Rydberg blockade on a 15-site patch of the maple-leaf lattice, at detuning Δ = 1.5

15 atoms sit on a triangular grid of spacing 1 (dots are empty):
 .   1   2   3   .
   4   5   6   7
 8   9   .  10  11
  12  13  14  15
A radius of 1.3 blockades 28 pairs. No such pair may be doubly excited. In units of half the Rabi frequency, H = −Σ σˣᵢ − Δk on the allowed configurations, where k counts excited atoms and Δ = 1.5. Bound the lowest energy E₀.

Bounds, including those on Hψ/ψ, ⟨k⟩ and the cliques' levels, are rounded outwards (lower ones down, upper ones up). Widths come from the printed bounds.

Keeping the blockade only inside the cliques {1,4,5}, {2}, {3,6,7}, {8,9,12}, {10,11,15}, {13,14} enlarges the space, which can only lower the energy. Each clique is then a superatom whose drive grows as √size, with lowest level −(1.5 + √(2.25 + 4×3))/2 > −2.638, −(1.5 + √(2.25 + 4×2))/2 > −2.351 and −(1.5 + √(2.25 + 4×1))/2 = −2, so E₀ ≥ −4×2.638 − 2.351 − 2 = −14.903.

Off-diagonal elements are ≤ 0, so E₀ ≥ min Hψ/ψ for any ψ > 0 (Barta). The N(k) configurations with k excitations leave at most F(k) atoms free to be excited. Take ψ = 0.88ᵏ. Then Hψ/ψ (last column) is lowest for an excited set that leaves the most free:
k | N | such a set | its free atoms | F | −k/0.88 − 1.5k − 0.88F ≥
0 | 1 | {} | {1…15} | 15 | −13.2
1 | 15 | {1} | {3,6…15} | 11 | −12.32
2 | 77 | {8,13} | {1,2,3,5,6,7,10,11,15} | 9 | −13.2
3 | 160 | {1,8,13} | {3,6,7,10,11,15} | 6 | −13.19
4 | 124 | {1,3,8,13} | {10,11,15} | 3 | −13.19
5 | 25 | {1,3,8,10,13} | {} | 0 | −13.19
So this ψ gives E₀ ≥ −13.20. From above, ψ = 1ᵏ weights the rows by N×1ᵏ ≈ 1, 15, 77, 160, 124, 25. The unrounded weights give ⟨k⟩ ≥ 3.159, so E₀ ≤ −(1.5 + 2/1)⟨k⟩ ≤ −11.05.

Now let ψ be any function of k. Barta gives E₀ ≥ −13.17 if every ratio r(k) = ψ(k+1)/ψ(k) has F(k)r(k) ≤ 13.17 − 1.5k − k/r(k−1). Rounding each down:
  r(0) = 13.17/15 → 0.878
  r(1) = (13.17 − 1.5 − 1/0.878)/11 → 0.957
  r(2) = (13.17 − 3 − 2/0.957)/9 → 0.897
  r(3) = (13.17 − 4.5 − 3/0.897)/6 → 0.887
  r(4) = (13.17 − 6 − 4/0.887)/3 → 0.886
and finally 13.17 − 7.5 − 5/0.886 ≈ 0.027 ≥ 0. This is a tridiagonal eigenproblem with squared off-diagonals (k+1)F(k) = 15, 22, 27, 24, 15. Rayleigh's upper bound replaces F(k) by its mean (k+1)N(k+1)/N(k), giving 15, 2²×77/15 ≈ 20.5, 3²×160/77 ≈ 18.7, 4²×124/160 ≈ 12.4, 5²×25/124 ≈ 5.04.

Barta's and Rayleigh's bounds, each optimized separately, with parameters counted after symmetry and widths relative to the 4.0673 that driving provably gains below −7.5:
  ψ(k), from the two tridiagonal eigenvalues (5 parameters): [−13.1625, −11.1279], 50%
  a factor per excited atom (8 parameters): [−13.1873, −11.4224], 43%
  × a function of k (12 parameters): [−12.7273, −11.4372], 32%
  × a factor per free atom (20 parameters): [−11.9056, −11.5457], 8.8%
  × pair factors at distance 2 in the blockade graph (30 parameters, 0.1 s): [−11.8421, −11.5498], 7.2%
  eigenvector (all 402 configurations): [−11.5674, −11.5673]

Eigenvectors also give E₀ ≥ −10.7252 at Δ = 1.25 and −12.4653 at 1.75. By concavity in Δ, the ground state's ⟨k⟩ lies between 4(11.5673 − 10.7252) = 3.3684 and 4(12.4653 − 11.5673) = 3.592.